A random-field ferromagnet on the trellis lattice, repeating every 18 sites

The infinite trellis lattice has sites (0,0), (0,1), repeated with periods (2,0) and (1,2), with metric R² = x² + 3y². Spins σ = ±1 have H = −Σ J σσ′ − Σ η σ, with bonds on the pairs at R² = 3 and those at 4. The couplings have periods (6,0) and (3,6). A cell's sites are a (0,0), b (2,0), c (4,0), d (0,1), e (2,1), f (4,1), g (1,2), h (3,2), i (5,2), j (1,3), k (3,3), l (5,3), m (2,4), n (4,4), o (6,4), p (2,5), q (4,5), r (6,5). Two letters name a bond, which may cross into the next cell. Unless listed, J = 1 and η = 0.

Sample 1: η = −1 on c; η = 1 on n; η = −2 on h; η = 2 on i; η = −4 on a; η = −5 on g; η = 5 on q.
Sample 2: η = −1 on o; η = 1 on j; η = −2 on p; η = 2 on n; η = −4 on b; η = 4 on d, h, i; η = 5 on m.
Sample 3: η = −1 on k; η = 1 on d, r; η = −3 on c, f, g, l; η = −4 on a, j; η = 4 on h, m, n, o, q.
Sample 4: η = −1 on i; η = 1 on n; η = 2 on b; η = −3 on f, h, j; η = 3 on d; η = 4 on c; η = −5 on e, o.

Bound each sample's ground-state energy per cell, E₀, over all configurations of the infinite lattice.

Per cell, E = −S + 2W, where S is the sum of the strengths |J| and |η|, and W is that sum over the broken (positive) terms. A path of bonds between opposite fields, written [a…b], must break a bond or an end's field. If such paths are weighted so that those through each term add to at most its strength, their total weight is at most W. Those tried here repeat no letter and have at most 6 terms.

Sample 1 has S = 65. Its shortest candidates have 3 terms ([aq], [gi], [hi]), and the best weights give W ≥ 3. Breaking aq, gi, hi in every cell would pay for these, but gives [adi] no break. Allowing up to 4, 5 terms (17, 70 candidates) gives 7, 8.
The certificate puts weight 1 on [aq], [gi], [hi], [apq], [abq], [crq], [gjmn], [hknq]. So E₀ ≥ −65 + 2·8 = −49.
Setting σ = −1 on the whole cell breaks i, n, q (a single letter is a field), so W = 8 and E₀ = −49. The shortest paths proved 38% of W.

Sample 2 has S = 72. Its shortest candidates have 3 terms ([jo], [mo], [mp], [no]), and the best weights give W ≥ 2. Breaking mp, o in every cell would pay for these, but gives [beh] no break. Allowing up to 4, 5 terms (19, 89 candidates) gives 5, 7.
The certificate puts weight 1 on [mp], [no], [bed], [bqn], [dap], [broj], [bcfh]. So E₀ ≥ −72 + 2·7 = −58.
Setting σ = +1 on the whole cell breaks b, o, p, so W = 7 and E₀ = −58. The shortest paths proved 29% of W.

Sample 3 has S = 88. Its shortest candidates have 3 terms ([ad], [aq], [cr], [df], [dg], [fh], [gh], [hk], [jm], [jo], [km], [kn], [ln], [lo]), and the best weights give W ≥ 10. Breaking aq, cr, fh, gh, jm, jo, ln, lo, d, k in every cell would pay for these, but gives [apm] no break. Allowing up to 4 terms (78 candidates) gives 17.
The certificate puts weight 1 on [aq], [dg], [fh], [gh], [hk], [jo], [jm], [ln], [lo], [apm], [abr], [cpq], [crq], [cbq], [feh], [jkn], [lkm]. So E₀ ≥ −88 + 2·17 = −54.
Setting σ = +1 only on m, n, o, p, q, r breaks ap, aq, bq, br, cp, cr, jm, jo, km, kn, ln, lo, d, h, so W = 17 and E₀ = −54. The shortest paths proved 59% of W.

Sample 4 has S = 75. Its shortest candidates have 3 terms ([be], [cf], [de], [df], [di], [no]), and the best weights give W ≥ 6. Breaking be, cf, de, df, di, no in every cell would pay for these, but gives [bro] no break. Allowing up to 4, 5 terms (34, 127 candidates) gives 7, 10.
The certificate puts weight 1 on [be], [cf], [di], [de], [cro], [dgh], [jmn], [bqno], [cpmo], [cadf]. So E₀ ≥ −75 + 2·10 = −55.
Setting σ = −1 on the whole cell breaks b, c, d, n, so W = 10 and E₀ = −55. The shortest paths proved 60% of W.

All this took 0.1 s, with the cell's paths already listed.